A gap by homotopy, when a simple bound is too crude: 6 electrons in 5 orbitals of [H···H···SiH₃]⁻ with H1 0.82 Å from H2 and 2.16 Å from Si

The reacting complex [H···H···SiH₃]⁻, with H1 0.82 Å from H2 and 2.16 Å from Si, in a straight line. Bond lengths in Å: Si–H4 1.46. We keep 6 electrons in 5 delocalized RHF/def2-SVP orbitals, named by their main parts, and freeze the other 14. Filled in the mean field: 1 = σ(Si–H4) + sp(Si) + σ(H1–H2), 2 = σ(Si–H4) − σ(H1–H2), 3 = sp(Si). Empty: 4 = σ*(Si–H4), 5 = σ*(H1–H2).
H = Σ h_pq E_pq + ½ Σ (pq|rs) (E_pq E_rs − δ_qr E_ps), where E_pq = a†_p↑ a_q↑ + a†_p↓ a_q↓. It is defined by these rounded integrals, in millihartree, with h_pq = h_qp and (pq|rs) = (qp|rs) = (rs|pq). Any others are small, and are set to zero.
h11 = −1862, h22 = −1786, h33 = −1482, h44 = −1145, h55 = −1180, h12 = 6, h13 = −49, h14 = −27, h15 = −112, h23 = −21, h24 = −1, h25 = 105, h34 = −76, h35 = −7, h45 = 33
(11|11) = 404, (11|22) = 345, (11|33) = 308, (11|44) = 277, (11|55) = 450, (22|22) = 407, (22|33) = 286, (22|44) = 384, (22|55) = 312, (33|33) = 349, (33|44) = 301, (33|55) = 316, (44|44) = 444, (44|55) = 207, (55|55) = 591
(12|12) = 166, (13|13) = 51, (14|14) = 29, (15|15) = 93, (23|23) = 36, (24|24) = 74, (25|25) = 48, (34|34) = 32, (35|35) = 47, (45|45) = 4
(11|12) = −72, (11|13) = −17, (11|14) = 3, (11|15) = 34, (11|23) = 31, (11|24) = −6, (11|25) = −23, (11|34) = 16, (11|35) = 34, (11|45) = −8, (22|12) = 63, (22|13) = −18, (22|14) = −19, (22|15) = 12, (22|23) = −21, (22|24) = −47, (22|25) = −10, (22|34) = 39, (22|35) = −4, (22|45) = −10, (33|12) = −2, (33|13) = 42, (33|14) = 14, (33|15) = 10, (33|23) = 6, (33|24) = 21, (33|25) = −19, (33|34) = −1, (33|35) = −23, (33|45) = −3, (44|12) = 130, (44|13) = 18, (44|14) = −22, (44|15) = 8, (44|23) = −50, (44|24) = −47, (44|25) = −15, (44|34) = 34, (44|35) = −49, (44|45) = −6, (55|12) = −168, (55|13) = −28, (55|14) = 12, (55|15) = 60, (55|23) = 62, (55|24) = 15, (55|25) = −33, (55|34) = −3, (55|35) = 70, (55|45) = −4
(12|13) = 27, (12|14) = −15, (12|15) = −14, (12|23) = −61, (12|24) = −33, (12|25) = −1, (12|34) = 29, (12|35) = −59, (12|45) = −4, (13|14) = 13, (13|15) = 22, (13|23) = −8, (13|24) = 21, (13|25) = −27, (13|34) = −1, (13|35) = −34, (13|45) = −2, (14|15) = −2, (14|23) = 15, (14|24) = 44, (14|25) = −4, (14|34) = −6, (14|35) = −4, (14|45) = −1, (15|23) = −14, (15|24) = −1, (15|25) = −62, (15|34) = −2, (15|35) = −16, (15|45) = 2, (23|24) = 21, (23|25) = 8, (23|34) = −3, (23|35) = 24, (23|45) = −3, (24|25) = −6, (24|34) = −24, (24|35) = −6, (24|45) = 2, (25|34) = −3, (25|35) = 21, (25|45) = 2, (34|45) = −10, (35|45) = −1

The aim is a proved window on the lowest singlet level, starting from an operator below H whose levels can be written down. The exact low levels and their states were computed first, by diagonalization. No proof relies on them, but they were used to pose the problem, and help to choose where to start, which bounds to try or keep and when to stop. A ket such as |22ud0⟩ is the normalized, spin-adapted configuration with those occupations n1, n2, …, where u and d are single electrons that raise and lower the running spin by ½ (Condon–Shortley phases, creators in orbital order). Numbers are shown rounded, so 0.00 need not be exactly zero, and bounds are rounded outwards. Any number whose inputs aren't all shown comes from unrounded values, and a list of the lowest or largest may stop within a tie.

Setting up
E₁ ≤ E₂ ≤ … are the levels of H on the 50 singlet configurations of 6 electrons.
Measure energies from ⟨22200|H|22200⟩ = 2h11 + 2h22 + 2h33 + (11|11) + (22|22) + (33|33) + 4(11|22) + 4(11|33) + 4(22|33) − 2(12|12) − 2(13|13) − 2(23|23) = −2·1862 − 2·1786 − 2·1482 + 404 + 407 + 349 + 4·345 + 4·308 + 4·286 − 2·166 − 2·51 − 2·36 = −5850. The mean field of |22200⟩, F_pq = h_pq + Σ_r n_r [(pq|rr) − ½(pr|rq)], has F11 = −369, F22 = −319, F33 = −32, F44 = 644 and F55 = 788, with the rest at most 1 in size.
The lowest diagonal energies:
  |22200⟩ at 0
  ⟨22ud0|H|22ud0⟩ = F44 − F33 − (33|44) + 2(34|34) = 644 + 32 − 301 + 2·32 = 439 (sp(Si) → σ*(Si–H4))
  ⟨22u0d|H|22u0d⟩ = F55 − F33 − (33|55) + 2(35|35) = 788 + 32 − 316 + 2·47 = 598 (sp(Si) → σ*(H1–H2))
  ⟨2u2d0|H|2u2d0⟩ = F44 − F22 − (22|44) + 2(24|24) = 644 + 319 − 384 + 2·74 = 727
  |u22d0⟩ at 794

A trial state for E₁
Let ψ be the normalized lowest state in a trial space of selected configurations, with the mean μ (an upper bound), the residual r = (H − μ)ψ and the variance σ² = |r|². Select |22200⟩. Then μ = 0.0 and σ² = 35000. Adding a configuration f, with residual r and Δ = H_ff − μ, should lower μ by the second-order gain √(Δ²/4 + r²) − Δ/2 ≈ r²/Δ. Each addition cancels its share of σ², but brings new residuals.
Candidates to add:
  |22020⟩: r = 32, Δ = 1005, gain 1.0, share 3%
  |22002⟩: r = 47, Δ = 1410, gain 1.6, share 6%
  |20220⟩: r = 74, Δ = 1389, gain 3.9, share 16%
  |20202⟩: r = 48, Δ = 2060, gain 1.1, share 7%
  |ud220⟩: r = −62.2, Δ = 1712, gain 2.3, share 11%
  |ud202⟩: r = 88, Δ = 1983, gain 3.9, share 22%
  |02202⟩: r = 93, Δ = 1695, gain 5.1, share 25%
Add all but |22020⟩ and |22002⟩, the best five of these for μ. Then μ = −19.57 and σ² = 7420. Choosing by gain gives μ = −18.9, σ² = 9600. If the first level is E and the second is at least β > μ, then ⟨(H − E)(H − β)⟩ ≥ 0 gives Temple's bound E ≥ μ − σ²/(β − μ), whose last term is the loss.

Dropping every square
For any occupations ν, put ρ_pp = n_p − ν_p and, for p < q, ρ_pq = E_pq + E_qp. With a and b running over these pairs, H = c + Σ u_a ρ_a + W, where W = ½ Σ (a|b) ρ_a ρ_b and u_pq = h_pq + Σ_r [ν_r (pq|rr) − ½(pr|rq)]. Any part of W with a positive definite matrix is a sum of squares and can be dropped, as in Onsager's argument.
Take ν from |22200⟩, so that u_pq = F_pq + ½ Σ_r (ν_r − 1)(pr|rq):
  u11 = −369 + ½(404 + 166 + 51 − 29 − 93) = −119.5
  u22 = −319 + ½(166 + 407 + 36 − 74 − 48) = −75.5
  u33 = −32 + ½(51 + 36 + 349 − 32 − 47) = 146.5
  u44 = 644 + ½(29 + 74 + 32 − 444 − 4) = 487.5
  u55 = 788 + ½(93 + 48 + 47 − 4 − 591) = 584.5
  u15 = 1 + ½(34 − 1 − 34 + 1 − 60) = −29
  u35 = 0 + ½(22 + 8 − 23 + 10 − 70) = −26.5
  u12 = 1.5, u13 = −6, u14 = −5.5, u23 = 6.5, u24 = −10, u25 = 16.5, u34 = −1
There W has the mean ½ Σ (pq|pq)⟨ρ_pq²⟩ = 29 + 93 + 74 + 48 + 32 + 47 = 323, so c = −323. The rounded matrix (a|b) is positive definite, by an exact check, once 2 is added to each (pq|pq) with p < q. As ρ_pq² ≤ 4, this shows that W ≥ −½·2·4·10 = −40. That leaves the one-electron operator −266 + Σ u_pq E_pq. Rotating the orbitals to diagonalize u turns its diagonal into −121.0, −76.2, 145.4, 487.7 and 587.6. The lowest fillings in this sector:
  22200, one singlet: −266 − 2·121.05 − 2·76.2 + 2·145.4 = −369.7
  22110, one singlet: −369.7 − 145.4 + 487.7 = −27.4
  22101, one singlet: −369.7 − 145.4 + 587.6 = 72.5
  21210, one singlet: −369.7 + 76.2 + 487.7 = 194.2
  12210, one singlet: −369.7 + 121.0 + 487.7 = 239.0
So E₁ ≥ −370, E₂ ≥ −28, E₃ ≥ 72 and E₄ ≥ 194. With β = −28, which isn't above μ, there's no bound yet.

Putting the squares back gradually
Call that one-electron operator B. As V = H − B ≥ 0, every level of H(s) = B + sV rises with s. So start from a level of B that is high enough, and raise s, so that the level below rises towards it. A lower bound on that level there holds for all larger s, which leaves one level fewer to follow (Goerisch's and Plum's homotopy).
The eigenvalues θ₁ ≤ θ₂ ≤ … of H in a trial space of selected configurations (Ritz values) bound the levels from above. Their unit vectors φ_k, with the largest coefficient positive, have residuals r_k = (H − θ_k)φ_k outside that space. Lehmann's bound is Temple's for m states at once. If level m + 1 is at least β > θ_m, then levels 1 to m are at least the eigenvalues, in order, of the matrix L_kl = θ_k δ_kl − r_k·r_l/√((β − θ_k)(β − θ_l)). For every s, select the 44 configurations with at most three electrons moved from |22200⟩. Each bound is L's top eigenvalue. At each stage, scan all the remaining s up to 1, in steps of 0.02, and take the one with the highest bound plus 15s, which favours long steps. The rows show that s, up to two others near it and the one nearest the estimate. The homotopy was run from each of B's levels 3 to 8, in each of two trial spaces. The run below was picked, among those of at most four stages that raise s at least twice, for a wide gap at a low cost. A run with more stages reached β = 256 (computed).
At s = 0, θ₃ = 73 belongs to 0.99|22u0d⟩ + 0.08|22002⟩ + …, in which ⟨V⟩ = 559. So it should reach β = 194 near s = 121/559 = 0.22. From the scan:
  s = 0.1: θ₃ = 127.2, L33 = 127.2 − 0.500/66.8 = 127.2, level 3 ≥ 127
  s = 0.18: θ₃ = 169.4, L33 = 169.4 − 0.402/24.6 = 169.4, level 3 ≥ 169
  s = 0.22: θ₃ = 190.1, L33 = 190.07 − 0.485/3.93 = 189.95, level 3 ≥ 189
Take s = 0.22, so E₃ ≥ 189.
At s = 0.22, θ₂ = 72 belongs to 0.99|22ud0⟩ + 0.06|220ud⟩ + …, in which ⟨V⟩ = 444. So it should reach β = 189 near s = 0.22 + 117/444 = 0.48. From the scan:
  s = 0.4: θ₂ = 150.9, L22 = 150.9 − 45.1/38.1 = 149.7, level 2 ≥ 149
  s = 0.46: θ₂ = 176.5, L22 = 176.5 − 76.0/12.5 = 170.4, level 2 ≥ 170
  s = 0.48: θ₂ = 185.0, L22 = 184.97 − 89.1/4.03 = 162.9, level 2 ≥ 162
Take s = 0.46, so E₂ ≥ 170.

Closing the window on E₁
With β = 170, E₁ ≥ −19.57 − 7420/189.6 = −58.8. From here, aim for a window of at most 1 on E₁.

Improving the trial state for E₁
The largest |r| are 42 on |22002⟩, 36 on |02220⟩ and 33 on |2ud20⟩. Totals above each cut:
  above 30: five configurations, gain 4.3, share 81%
  above 10: seven configurations, gain 4.8, share 93%
  above 5: 13 configurations, gain 5.1, share 98%
  above 3: 21 configurations, gain 5.2, share 99.7%
This step's goal is to bring the window on E₁ below 0.92. Of the cuts on |r| that were tried (30, 20, 10 and 5), take the highest that meets the goal. Add all above 5, and then any whose new residuals are above it, which takes the trial space from six to 22 configurations. Then μ = −25.53 and σ² = 133. So E₁ ≥ −25.533 − 133/196 = −26.22.

Result
So E₁ lies in [−26.22, −25.53], a window of 0.69. Diagonalization gives E₁ = −25.671 and E₂ = 394 (computed).

A second case: 6 electrons in 5 orbitals of [H···H···SiH₃]⁻ with H1 0.89 Å from H2 and 1.86 Å from Si

The reacting complex [H···H···SiH₃]⁻, with H1 0.89 Å from H2 and 1.86 Å from Si, in a straight line. Bond lengths in Å: Si–H4 1.46. We keep 6 electrons in 5 delocalized RHF/def2-SVP orbitals, named by their main parts, and freeze the other 14. Filled in the mean field: 1 = σ(Si–H4) + σ(H1–Si) + σ(H1–H2), 2 = σ(Si–H4) − σ(H1–H2), 3 = σ(H1–Si) − σ(H1–H2). Empty: 4 = σ*(Si–H4), 5 = σ*(H2–H1–Si).
Now H has these integrals:
h11 = −1932, h22 = −1817, h33 = −1505, h44 = −1175, h55 = −1238, h12 = 41, h13 = −70, h14 = −42, h15 = 95, h23 = −1, h24 = 18, h25 = −147, h34 = −69, h35 = −5, h45 = −35
(11|11) = 385, (11|22) = 373, (11|33) = 323, (11|44) = 346, (11|55) = 383, (22|22) = 381, (22|33) = 304, (22|44) = 345, (22|55) = 371, (33|33) = 339, (33|44) = 280, (33|55) = 360, (44|44) = 441, (44|55) = 236, (55|55) = 564
(12|12) = 169, (13|13) = 57, (14|14) = 48, (15|15) = 63, (23|23) = 56, (24|24) = 59, (25|25) = 67, (34|34) = 27, (35|35) = 67, (45|45) = 8
(11|12) = 5, (11|13) = 12, (11|15) = −29, (11|23) = −3, (11|24) = −21, (11|25) = 41, (11|34) = 27, (11|35) = 5, (11|45) = 12, (22|12) = 13, (22|13) = −19, (22|14) = −17, (22|15) = −25, (22|23) = 4, (22|24) = −34, (22|25) = 23, (22|34) = 25, (22|35) = −12, (22|45) = 9, (33|12) = −44, (33|13) = 26, (33|14) = 17, (33|15) = 1, (33|23) = 11, (33|24) = 16, (33|25) = 11, (33|34) = −2, (33|35) = −2, (44|12) = 124, (44|13) = 19, (44|14) = −28, (44|23) = −61, (44|24) = −45, (44|25) = 9, (44|34) = 26, (44|35) = 57, (44|45) = 18, (55|12) = −151, (55|13) = −7, (55|14) = 21, (55|15) = −69, (55|23) = 62, (55|24) = 13, (55|25) = 68, (55|34) = 2, (55|35) = −61, (55|45) = −10
(12|13) = 9, (12|14) = −26, (12|15) = 29, (12|23) = −69, (12|24) = −40, (12|25) = −24, (12|34) = 25, (12|35) = 60, (12|45) = 20, (13|14) = 20, (13|15) = −7, (13|23) = −30, (13|24) = 19, (13|25) = 28, (13|34) = −3, (13|35) = 42, (13|45) = 4, (14|15) = 4, (14|23) = 11, (14|24) = 47, (14|25) = 11, (14|34) = −7, (14|35) = 6, (14|45) = −1, (15|23) = 12, (15|24) = 7, (15|25) = −57, (15|34) = 3, (15|35) = −8, (15|45) = 6, (23|24) = 12, (23|25) = −15, (23|34) = 1, (23|35) = −50, (23|45) = −4, (24|25) = 4, (24|34) = −24, (24|35) = 4, (24|45) = −8, (25|34) = 1, (25|35) = 23, (34|35) = −2, (34|45) = 13, (35|45) = 5

The aim is a proved window on the lowest singlet level, starting from an operator below H whose levels can be written down. Again the exact levels and states were used to pose the problem, and help to choose where to start, which bounds to try or keep and when to stop.

Setting up
E₁ ≤ E₂ ≤ … are the levels of H on the 50 singlet configurations of 6 electrons.
Measure energies from ⟨22200|H|22200⟩ = 2h11 + 2h22 + 2h33 + (11|11) + (22|22) + (33|33) + 4(11|22) + 4(11|33) + 4(22|33) − 2(12|12) − 2(13|13) − 2(23|23) = −2·1932 − 2·1817 − 2·1505 + 385 + 381 + 339 + 4·373 + 4·323 + 4·304 − 2·169 − 2·57 − 2·56 = −5967. The mean field of |22200⟩ has F11 = −381, F22 = −307, F33 = −25, F44 = 633 and F55 = 793, with the rest at most 1 in size.
The lowest diagonal energies:
  |22200⟩ at 0
  ⟨22ud0|H|22ud0⟩ = F44 − F33 − (33|44) + 2(34|34) = 633 + 25 − 280 + 2·27 = 432
  ⟨22u0d|H|22u0d⟩ = F55 − F33 − (33|55) + 2(35|35) = 793 + 25 − 360 + 2·67 = 592
  ⟨2u2d0|H|2u2d0⟩ = F44 − F22 − (22|44) + 2(24|24) = 633 + 307 − 345 + 2·59 = 713

A trial state for E₁
Select |22200⟩. Then μ = 0.0 and σ² = 33400.
Candidates to add:
  |22002⟩: r = 67, Δ = 1233, gain 3.6, share 13%
  |20220⟩: r = 59, Δ = 1440, gain 2.4, share 10%
  |20202⟩: r = 67, Δ = 1795, gain 2.5, share 13%
  |ud220⟩: r = −66.5, Δ = 1662, gain 2.7, share 13%
  |ud202⟩: r = 80.6, Δ = 2002, gain 3.2, share 19%
  |02220⟩: r = 48, Δ = 1566, gain 1.5, share 7%
  |02202⟩: r = 63, Δ = 1891, gain 2.1, share 12%
Add all but |02220⟩ and |02202⟩, the best five of these for μ. Then μ = −16.2 and σ² = 12300. Choosing by share gives μ = −15.4, σ² = 12700.

Dropping every square
Take ν from |22200⟩, so that u_pq = F_pq + ½ Σ_r (ν_r − 1)(pr|rq):
  u11 = −381 + ½(385 + 169 + 57 − 48 − 63) = −131
  u22 = −307 + ½(169 + 381 + 56 − 59 − 67) = −67
  u33 = −25 + ½(57 + 56 + 339 − 27 − 67) = 154
  u44 = 633 + ½(48 + 59 + 27 − 441 − 8) = 475.5
  u55 = 793 + ½(63 + 67 + 67 − 8 − 564) = 605.5
  u15 = 0 + ½(−29 − 24 + 42 + 1 + 69) = 29.5
  u25 = 1 + ½(29 + 23 − 50 + 8 − 68) = −28
  u13 = −9, u14 = −9.5, u23 = 11.5, u24 = −8, u34 = 0.5, u35 = 13
There W has the mean ½ Σ (pq|pq)⟨ρ_pq²⟩ = 48 + 63 + 59 + 67 + 27 + 67 = 331, so c = −331. The rounded matrix (a|b) is positive definite, by an exact check, once 1 is added to each (pq|pq) with p < q. As ρ_pq² ≤ 4, this shows that W ≥ −½·1·4·10 = −20. That leaves the one-electron operator −263 + Σ u_pq E_pq. Rotating the orbitals to diagonalize u turns its diagonal into −132.7, −68.9, 154.6, 475.8 and 608.2. The lowest fillings in this sector:
  22200, one singlet: −263 − 2·132.7 − 2·68.9 + 2·154.63 = −356.9
  22110, one singlet: −356.9 − 154.6 + 475.8 = −35.7
  22101, one singlet: −356.9 − 154.6 + 608.2 = 96.7
  21210, one singlet: −356.9 + 68.9 + 475.8 = 187.8
  12210, one singlet: −356.9 + 132.7 + 475.8 = 251.6
  22020, one singlet: −356.9 − 2·154.63 + 2·475.8 = 285.4
So E₁ ≥ −357, E₂ ≥ −36, E₄ ≥ 187 and E₅ ≥ 251. With β = −36, which isn't above μ, there's no bound yet.

Putting the squares back gradually
For every s, select the 44 configurations with at most three electrons moved from |22200⟩. The homotopy was run from each of B's levels 3 to 8, in each of two trial spaces. The run below was picked, among those of at most four stages that raise s at least twice, for a wide gap at a low cost. A run with more stages reached β = 283 (computed).
At s = 0, θ₄ = 188 belongs to 0.99|2u2d0⟩ − 0.05|22ud0⟩ + …, in which ⟨V⟩ = 518. So it should reach β = 251 near s = 63/518 = 0.12. From the scan:
  s = 0.04: θ₄ = 208.4, L44 = 208.4 − 0.0325/42.6 = 208.4, level 4 ≥ 208
  s = 0.12: θ₄ = 249.1, L44 = 249.14 − 0.108/1.86 = 249.1, level 4 ≥ 249
  s = 0.14: θ₄ = 259.2, too far
Take s = 0.12, so E₄ ≥ 249.
At s = 0.12, θ₃ = 158 belongs to 1.00|22u0d⟩ + 0.06|2u20d⟩ + …, in which ⟨V⟩ = 499. So it should reach β = 249 near s = 0.12 + 91/499 = 0.30. From the scan:
  s = 0.28: θ₃ = 235.6, L33 = 235.6 − 2.88/13.4 = 235.4, level 3 ≥ 235
  s = 0.3: θ₃ = 245.0, L33 = 245.02 − 4.53/3.98 = 243.9, level 3 ≥ 243
  s = 0.34: θ₃ = 263.6, too far
Take s = 0.3, so E₃ ≥ 243.
At s = 0.3, θ₂ = 99 belongs to 0.99|22ud0⟩ − 0.07|220ud⟩ + …, in which ⟨V⟩ = 432. So it should reach β = 243 near s = 0.3 + 144/432 = 0.63. From the scan:
  s = 0.54: θ₂ = 199.7, L22 = 199.7 − 114/43.3 = 197.1, level 2 ≥ 197
  s = 0.6: θ₂ = 224.2, L22 = 224.2 − 168/18.8 = 215.3, level 2 ≥ 215
  s = 0.62: θ₂ = 232.3, L22 = 232.29 − 189.8/10.71 = 214.6, level 2 ≥ 214
  s = 0.64: θ₂ = 240.3, L22 = 240.3457 − 213.4/2.6543 = 159.95, level 2 ≥ 159
Take s = 0.6, so E₂ ≥ 215.

Closing the window on E₁
With β = 215, E₁ ≥ −16.2 − 12300/231 = −70. From here, aim for a window of at most 2 on E₁.

Improving the trial state for E₁
The largest |r| are 69 on |02202⟩, 53 on |02220⟩ and 41 on |2ud02⟩. Totals above each cut:
  above 30: four configurations, gain 6.3, share 84%
  above 10: nine configurations, gain 7.4, share 96%
  above 5: 17 configurations, gain 7.6, share 99%
  above 3: 23 configurations, gain 7.7, share 99.5%
This step's goal is to bring the window on E₁ below 1.8. Of the cuts on |r| that were tried (50, 30, 20, 10 and 5), take the highest that meets the goal. Add all above 5, and then any whose new residuals are above it, which takes the trial space from six to 27 configurations. Then μ = −24.463 and σ² = 84.2. So E₁ ≥ −24.4627 − 84.2/239.5 = −24.815.

Result
So E₁ lies in [−24.815, −24.462], a window of 0.353. Diagonalization gives E₁ = −24.5402 and E₂ = 380 (computed).